39 particles with the Gaussian core exp(−4r²) in a periodic 2D cell

39 identical classical particles lie in a periodic cell of area 39, which is a 1 : √3 rectangle. They and their images interact by v(r) = exp(−4r²). Enclose e₀, the least value of the energy per particle e.

Bounds, including those on the frustration, are rounded outwards (lower ones down, upper ones up). Gaps come from the printed bounds.

The edges are 4.745, 8.219, and the wave exp(2πik·x) with indices (n₁ n₂) has k² = q/67.55, where q = 3n₁² + n₂². Take Ewald's split v = s + w with s = v and w = 0, as this Gaussian is narrow, and let a hat denote the Fourier transform. Then e = b + ½ Σ s(r) + ½ Σ m ŵ(k). The first sum is over a particle's partners and images, averaged over particles, and the second over k ≠ 0, with m = |Σ exp(2πik·x)|²/1521. The constant is b = [ŵ(0) − w(0)]/2 = 0. Both sums are nonnegative, so e₀ ≥ 0.

A Bravais lattice fits if its reciprocal basis has integer indices with determinant ±39. The best found are:
basis | q | first three r (partners) | ½ Σ s | e, at most
(1 8) (5 1) | 67, 76 | 0.996 (2), 1.061 (2), 1.198 (2) | 0.033243 | 0.03325
(3 6) (5 −3) | 63, 84 | 0.966 (2), 1.115 (2), 1.173 (2) | 0.034961 | 0.03497
(3 6) (3 −7) | 63, 76 | 0.966 (2), 1.061 (2), 1.27 (2) | 0.036703 | 0.03671
(2 −7) (5 2) | 61, 79 | 0.95 (2), 1.081 (2), 1.264 (2) | 0.03800 | 0.03800
The best of 304 numerical descents is lower by 0.00150. A particle's nearest partners average 0.15 at 0.93, 0.31 at 0.97–0.98, 4.82 at 1.01–1.13, 0.31 at 1.15–1.18, 0.31 at 1.20–1.21 and 0.051 at 1.23, and its verified energy gives e₀ ≤ 0.03175.

Following Delsarte and Yudin, move a function g(x) = Σ g_k cos(2πk·x)/39 from the first sum to the second. Both stay nonnegative if g lies below s summed over images and g_k ≥ −ŵ(k), and the bound rises by [g₀ − g(0)]/2. Linear programs find g, and Taylor bounds on boxes prove the inequality. Gaps are relative to the 0.0318 between b and the upper bound. The relaxed (dual) optimum can give an unused wave an impossible m ≤ −0.002, and the first with k² < 5.5 is named.
q up to | waves | lower bound | gap | violated | seconds
21 | 40 | 0.0060 | 81% | m(0 5) = −0.43 | 0.1
43 | 78 | 0.02387 | 25% | m(2 6) = −0.41 | 0.3
75 | 130 | 0.02895 | 8.8% | m(3 7) = −0.025 | 0.4
151 | 278 | 0.02941 | 7.4% | m(2 12) = −0.26 | 1.2
225 | 406 | 0.02979 | 6.2% | m(2 15) = −0.082 | 1.3
337 | 620 | 0.02980 | 6.1% | m(7 14) = −0.058 | 1.4
So 0.02980 ≤ e₀ ≤ 0.03175.

Some waves of the best certificate, with m averaged over those related by symmetry (uncertified; 0 means zero within the solvers' tolerance):
indices | number | q | k | g_k | m, relaxed | m, trial
(0 1) | 2 | 1 | 0.122 | 0.270 | 0 | 4×10⁻⁷
(1 0) | 2 | 3 | 0.211 | 0.244 | 0 | 2×10⁻⁵
(0 2) | 2 | 4 | 0.243 | 0.231 | 0 | 3×10⁻⁶
(4 3) | 4 | 57 | 0.919 | 0.00385 | 0 | 0.0051
(2 7) | 4 | 61 | 0.950 | 0.0026 | 0 | 0.0034
(3 6) | 4 | 63 | 0.966 | 0.0018 | 0 | 0.0058
(0 8) | 2 | 64 | 0.973 | 0.0010 | 0 | 0.015
(4 4) | 4 | 64 | 0.973 | 0.0011 | 0 | 0.016
(1 8) | 4 | 67 | 0.996 | 0.00059 | 0 | 0.016
(4 5) | 4 | 73 | 1.040 | 0 | 0.11 | 0.022
(5 0) | 2 | 75 | 1.054 | 0 | 0.014 | 0.020
(2 8) | 4 | 76 | 1.061 | 0 | 0.33 | 0.38
(3 7) | 4 | 76 | 1.061 | 0 | 0.28 | 0.36
(5 1) | 4 | 76 | 1.061 | 0 | 0.21 | 0.39
(5 2) | 4 | 79 | 1.081 | 0 | 0.16 | 0.020
(0 9) | 2 | 81 | 1.095 | 0 | 0.17 | 0.018
(1 9) | 4 | 84 | 1.115 | 0 | 0.091 | 0.012
(4 6) | 4 | 84 | 1.115 | 0 | 0.11 | 0.017
(5 3) | 4 | 84 | 1.115 | 0 | 0.099 | 0.014
(3 8) | 4 | 91 | 1.161 | 0 | 0.036 | 0.048
(5 4) | 4 | 91 | 1.161 | 0.00031 | 0 | 0.0092
Over all waves, and from unrounded values, the trial's ½ Σ (ŵ + g_k) m is 39% of the gap, with 2% from (4 3), and its pairs' s − g is the rest.

The infinite triangular crystal has e = 0.02960. This cell provably frustrates it, by between 0.00020 and 0.0022 per particle.